Vibrational levels v = 0 to 4 of ⁷Li¹¹B⁻

The ⁴Σ⁻ state of ⁷Li¹¹B⁻, not rotating and with electron spin ignored, is modelled in cm⁻¹ on the whole line by

H = −6.648 d²/dx² + V, V = 9330y² − 500y³ − 600y⁴ + 200y⁵ + 300y⁶, y = 1 − e⁻ˣ < 1.

Here x = 1.3(r − 2.103) for a bond length r in Å, and the reduced mass 4.2852 u gives the kinetic coefficient K = 6.648. V was fitted to B3LYP/def2-TZVPPD energies from 1.75 to 2.83 Å (rms error 1 cm⁻¹ about its unrounded minimum) and made to keep a single well outside that range; the rounded numbers define H.

Enclose the eigenvalues E₀ < … < E₄. Could a single Morse curve have these 5 levels? All claims are about this model, not about experiment.

Bounds, including derived ones and any figure marked "at least", are rounded outwards (lower ones down, upper ones up). Unless stated otherwise, widths and differences come from the printed numbers.

A lower bound on E₄ from a trial function needs one on E₅ first. The Morse curve M = 8730y² − 2 lies under V, since V − M ≈ 2 + 600y² − 500y³ − 600y⁴ + 200y⁵ + 300y⁶ is never negative for y ≤ 1 (Sturm's theorem). Its levels, 481.8176(v + ½) − 6.648(v + ½)² − 2, are lower bounds by the min–max principle: E₀ ≥ 237.2, E₁ ≥ 705.7, E₂ ≥ 1160.9, E₃ ≥ 1602.9, E₄ ≥ 2031.5 and E₅ ≥ 2446.8.

As trial functions take φ_v = exp(−(36.57 − v)x − 37.2e⁻ˣ) L_v^(73.14 − 2v)(74.4e⁻ˣ), with L a Laguerre polynomial. They are the eigenfunctions of a Morse curve close to 9199.8(y − 0.00349)², and their mean energies ε and variances σ² are rational. Kato's inequalities, ε − σ²/(β − ε) ≤ E_v ≤ ε + σ²/(ε − α) for E_(v−1) ≤ α < ε < β ≤ E_(v+1), pass each level's best bound so far to its neighbour. Going down, the first step is 2085.2294 − 129.80/(2446.8 − 2085.2294) for E₄. Going up from E₀ ≤ 247.042, the first step is 729.4702 + 65.164/482.4282 for E₁.

v | ε | σ² | lower | upper
0 | 247.0418 | 34.26 | 246.970 | 247.042
1 | 729.4702 | 65.164 | 729.330 | 729.606
2 | 1196.5210 | 53.290 | 1196.403 | 1196.636
3 | 1648.3820 | 57.296 | 1648.250 | 1648.509
4 | 2085.2294 | 129.80 | 2084.870 | 2085.527

Lehmann's method uses all functions at once: if (H − λ)(H − 2446.8) is negative on a j-dimensional space, at least j levels lie between λ and 2446.8, and as at most 5 lie below that, E_(5−j) > λ. Take exp(−(32.57 + k)x − 37.2e⁻ˣ) for k = 0, …, N − 1, which span φ₀ to φ₄ at N = 5. With Ritz values from above, the widths, in parts per million of the fundamental (482.5 cm⁻¹), are as follows. The first row is the table above, and the others are taken before rounding. Only the first row's time includes optimizing the exponents.

functions | E₀ | E₁ | E₂ | E₃ | E₄ | time
one each | 150 | 570 | 480 | 540 | 1400 | 600 ms
N = 5 | 0.068 | 4.4 | 40 | 120 | 640 | 6 ms
N = 9 | <0.001 | <0.001 | 0.0075 | 0.096 | 22 | 9 ms
N = 13 | <0.001 | <0.001 | <0.001 | <0.001 | 0.031 | 10 ms

Combining the same 5 functions divides the width by 2200 for E₀, and by 2.2 for E₄. For v = 1 and 2, ε is provably below E_v (by up to 0.018), so the mean alone would have been a false upper bound. The best of these enclosures for ⁷Li¹¹B⁻, rounded outwards, are:

v | E_v | E_v − 2E_(v−1) + E_(v−2)
0 | [246.97691, 246.97692] | –
1 | [729.47587, 729.47588] | –
2 | [1196.53883, 1196.53884] | [−15.43602, −15.43598]
3 | [1648.34870, 1648.34871] | [−15.25311, −15.25307]
4 | [2085.08186, 2085.08189] | [−15.07673, −15.07667]

A Morse spectrum has equal second differences, so these levels are not one. Extrapolating it from the lowest three gives 6E₂ − 8E₁ + 3E₀ for v = 4. That lies in [2084.35667, 2084.35684], and is too low by at least 0.72 cm⁻¹.

Gaps and ratios use the printed bounds unless stated. Intermediate decimals and uncertified values are each rounded from full precision.